Lower bounds from smaller clusters, for charges (+5, −1, −2, −2) of masses (5, 1, 1, 1)

Four point charges move in continuous three-dimensional space, with H = Σ pᵢ²/2mᵢ + Σᵢ<ⱼ qᵢqⱼ/rᵢⱼ and ħ = 1. Particles 1 to 4 have charges +5, −1, −2, −2 and masses 5, 1, 1, 1. E is the bottom of the spectrum, at zero total momentum, with identical particles symmetric in space. Labels such as 12 name groups of particles. Bound E by splitting H.

Bounds are rounded outwards (lower ones down, upper ones up). Gaps, and percentages of them, come from the printed numbers.

If H is split into pieces, E is at least the sum of their ground energies. An attraction −g/r with kinetic energy νk²/2, where the momentum k is conjugate to the separation, has the ground energy −g²/(2ν). An isolated pair has ν = 1/mᵢ + 1/mⱼ:
attracting pairs | g | ν | energy alone
12 | 5 | 1.2 | −10.42
13, 14 | 10 | 1.2 | −125/3

Drop the repulsions (23, 24, 34) and divide each particle's kinetic energy equally among its attractions. Rounded down, the pairs get ν₁₂ = ν₁₃ = ν₁₄ = 16/15, so E ≥ −½[25/(16/15) + 2 × 100/(16/15)] ≥ −105.47. Better, particle 1 gives 0.5 to 13 and 0.5 to 14. Then ν₁₂ = 1; ν₁₃ = ν₁₄ = 1.1, and E ≥ −½[25/1 + 2 × 100/1.1] ≥ −103.41.

At zero total momentum p₁ can be eliminated, and any combination Σcₙpₙ with cⱼ − cᵢ = 1 (and c₁ = 0) is conjugate to the separation of i and j. A semidefinite program picks
k₁₂ = p₂ + 0.033p₃ + 0.033p₄, ν₁₂ = 1.161
k₁₃ = 0.125p₂ + p₃ + 0.083p₄, ν₁₃ = 1.189
k₁₄ = 0.125p₂ + 0.083p₃ + p₄, ν₁₄ = 1.189
To three decimals, Σνk² is 1.198p₂² + 1.198p₃² + 1.198p₄² + 0.399p₂·p₃ + 0.399p₂·p₄ + 0.397p₃·p₄, and twice the kinetic energy is 1.2p₂² + 1.2p₃² + 1.2p₄² + 0.4p₂·p₃ + 0.4p₂·p₄ + 0.4p₃·p₄. Unrounded, the latter minus the former is positive semidefinite. So E ≥ −½[25/1.161 + 2 × 100/1.189] ≥ −94.88.

A triple can also keep part of a repulsion. Each takes a positive part of the kinetic form, which fixes its three ν (rounded here, with their shares of the isolated values; the rest of each is spent in triples that lack that pair). Its energy is at least inf (hφ)/φ for its Hamiltonian h and any φ > 0 (Barta). Here log φ is a polynomial of 255 terms in compactified distances, and Bernstein expansions verify the infimum. With optimized shares:
123 (and likewise 124): potential −2.5/r₁₂ − 1.6/r₁₃ + 2/r₂₃, with ν₁₂ = 0.5925 (49%), ν₁₃ = 0.2112 (18%), ν₂₃ = 0.5983 (30%). Its pair 13 alone would have −6.061, and the triple is above −6.442.
134: potential −8.4/r₁₃ − 8.4/r₁₄ + 4/r₃₄, with ν₁₃ = 0.9888 (82%), ν₁₄ = 0.9888 (82%), ν₃₄ = 1.5844 (79%). Its pair 13 alone would have −35.68, and the triple is above −52.489.
So E ≥ −2 × 6.442 − 52.489 ≥ −65.38.

From above, 200 correlated Gaussians give E ≤ −64.97, in ball arithmetic. Relative to that energy:
pieces | E ≥ | gap | seconds
pairs, equal shares | −105.47 | 62% | –
pairs, tuned shares | −103.41 | 59% | –
pairs, mixed momenta | −94.88 | 46% | 0.03
triples | −65.38 | 0.63% | 35
Thus −65.38 ≤ E ≤ −64.97, from the row for triples. Triples close 99% of the gap that pairs leave.

The rest is uncertified. The triples' own trial energies add up to −65.20, so up to about 44% of their gap comes from bounding them, and the rest from the splitting. With the repulsions dropped, the best triples would give about −94.6. In the Gaussian state the repulsion is 4.96 (23, 24) and 17.1 (34), or 74% of the pairs' gap of 29.91. Each triple's mean in that state exceeds its bound. The last column is the loss, relative to |E|, of the best splitting without that triple and its copies.
triple | mean | excess, over all copies | loss without it
123 (×2) | −6.316 | 0.252 | 15%
134 | −52.345 | 0.144 | 30%

The relaxations' optimal ⟨1/r⟩, beside the Gaussian state's:
pairs | coupling | pairs' optimum | triples' optimum | Gaussians
12 | −5 | 4.31 | 1.6 | 1.35
13, 14 | −10 | 8.41 | 7.2 | 7.26
23, 24 | +2 | dropped | 1.3 | 1.24
34 | +4 | dropped | 4.2 | 4.27